Model of an ion on its first red and second blue sidebands: bounds on ⟨σz⟩

A doublet (σz = ±1, σ₊ = σ₋† = |↑⟩⟨↓|) couples to an untruncated oscillator a. In units of a's quantum,
H = a†a + 1.5σz + 0.6(aσ₊ + a†σ₋) + 0.1(a†²σ₊ + a²σ₋).
Enclose ⟨σz⟩ in the lowest of the states that H connects to |0,↓⟩ (no quanta).

Bounds are rounded outwards (lower ones down, upper ones up), and pivots are rounded down. Widths come from the printed numbers.

aσ₊ annihilates |0,↓⟩, and a†²σ₊ and a†σ₋ alternately generate |0,↓⟩, |2,↑⟩, |3,↓⟩, |5,↑⟩, |6,↓⟩, …. In this chain d(n) = ⟨n|H|n⟩ and β(n) = ⟨n−1|H|n⟩², counting sites from 0.
|3j,↓⟩: d(2j) = 3j − 1.5, β(2j) = 0.36(3j).
|3j+2,↑⟩: d(2j+1) = (3j+2) + 1.5 = 3j + 3.5, β(2j+1) = 0.01(3j+2)(3j+1).
Thus d = −1.5, 3.5, 1.5, 6.5, 4.5, 9.5, 7.5, 12.5, … and β = 0, 0.02, 1.08, 0.2, 2.16, 0.56, 3.24, 1.1, ….

The lowest state is a trial state for H + εσz, whose lowest level therefore obeys E(ε) ≤ E(0) + ε⟨σz⟩. So E(0) is needed from above, and E(±ε) from below. The state ψ = (100, −3, 1) has Σψ² = 10010 and Σdψ² = −15000 + 31.5 + 1.5 = −14967, and the links subtract 2(300√0.02 + 3√1.08) ≥ 91, so ⟨H⟩ ≤ (−14967 − 91)/10010 ≤ −1.5042. Its own value of σz, (−10000 + 9 − 1)/10010 ≈ −0.998, is no bound.

For ε = 0.05, d(2j) = 3j − 1.55 and d(2j+1) = 3j + 3.55. For any weight q > 0, a link can lower the energy by at most qψ(n)² + (β/q)ψ(n−1)², by a completed square. So H ≥ diag R, with R(n) = d(n) − q(n) − β(n+1)/q(n+1) and q(0) = 0. The weights q(2j) = 0.8(3j) and q(2j+1) = 0.8(3j+2) give
R(2j) = 3j − 1.55 − 0.8(3j) − 0.0125(3j+1) = 0.5625j − 1.5625,
R(2j+1) = 3j + 3.55 − 0.8(3j+2) − 0.45 = 0.6j + 1.5.
Beyond site 3, R(n) ≥ R(4) = −0.4375 ≥ x = −1.5544, so there the pivots of H − x, eliminated inwards by p(n) = d(n) − x − β(n+1)/p(n+1), are at least q(n). From q(4) = 4.8, rounding down:
p(3): 8.1044 − 2.16/4.8 → 7.6544
p(2): 3.0044 − 0.2/7.6544 → 2.9782
p(1): 5.1044 − 1.08/2.9782 → 4.7417
p(0): 0.0044 − 0.02/4.7417 → 0.0001
All are positive, so E(0.05) ≥ −1.5544.

For ε = −0.05, d(2j) = 3j − 1.45 and d(2j+1) = 3j + 3.45. The same q gives R(2j) = 0.5625j − 1.4625 and R(2j+1) = 0.6j + 1.4. Beyond site 3, R(n) ≥ R(4) = −0.3375 ≥ x = −1.4546, and from q(4) = 4.8:
p(3): 7.9046 − 2.16/4.8 → 7.4546
p(2): 3.0046 − 0.2/7.4546 → 2.9777
p(1): 4.9046 − 1.08/2.9777 → 4.5419
p(0): 0.0046 − 0.02/4.5419 → 0.0001
So E(−0.05) ≥ −1.4546.

Hence ⟨σz⟩ ≥ (−1.5544 + 1.5042)/0.05 = −1.004 (which is trivial) and ⟨σz⟩ ≤ (−1.5042 + 1.4546)/0.05 = −0.992. With more digits in the energies:
last site kept | ε | lower | upper | width/range of σz
1 | ±0.1 | −1.0021 | −0.9940 | 0.0041
1 | ±0.01 | −1.038 | −0.958 | 0.040
1 | ±0.001 | −1.40 | −0.60 | 0.40
3 | ±0.1 | −0.99823 | −0.99805 | 9.0e-5
3 | ±0.01 | −0.998170 | −0.998119 | 2.6e-5
3 | ±0.001 | −0.99832 | −0.99797 | 1.8e-4
5 | ±0.1 | −0.99823 | −0.99806 | 8.5e-5
5 | ±0.01 | −0.998153 | −0.998136 | 8.5e-6
5 | ±0.001 | −0.9981456 | −0.9981436 | 1.0e-6

The curvature −E″(0) ≈ 0.0016 adds about 0.0016|ε| to the width at small ε, while errors in the energies are divided by |ε|. From the row with last site 5 and ε = ±0.001, −0.9981456 ≤ ⟨σz⟩ ≤ −0.9981436.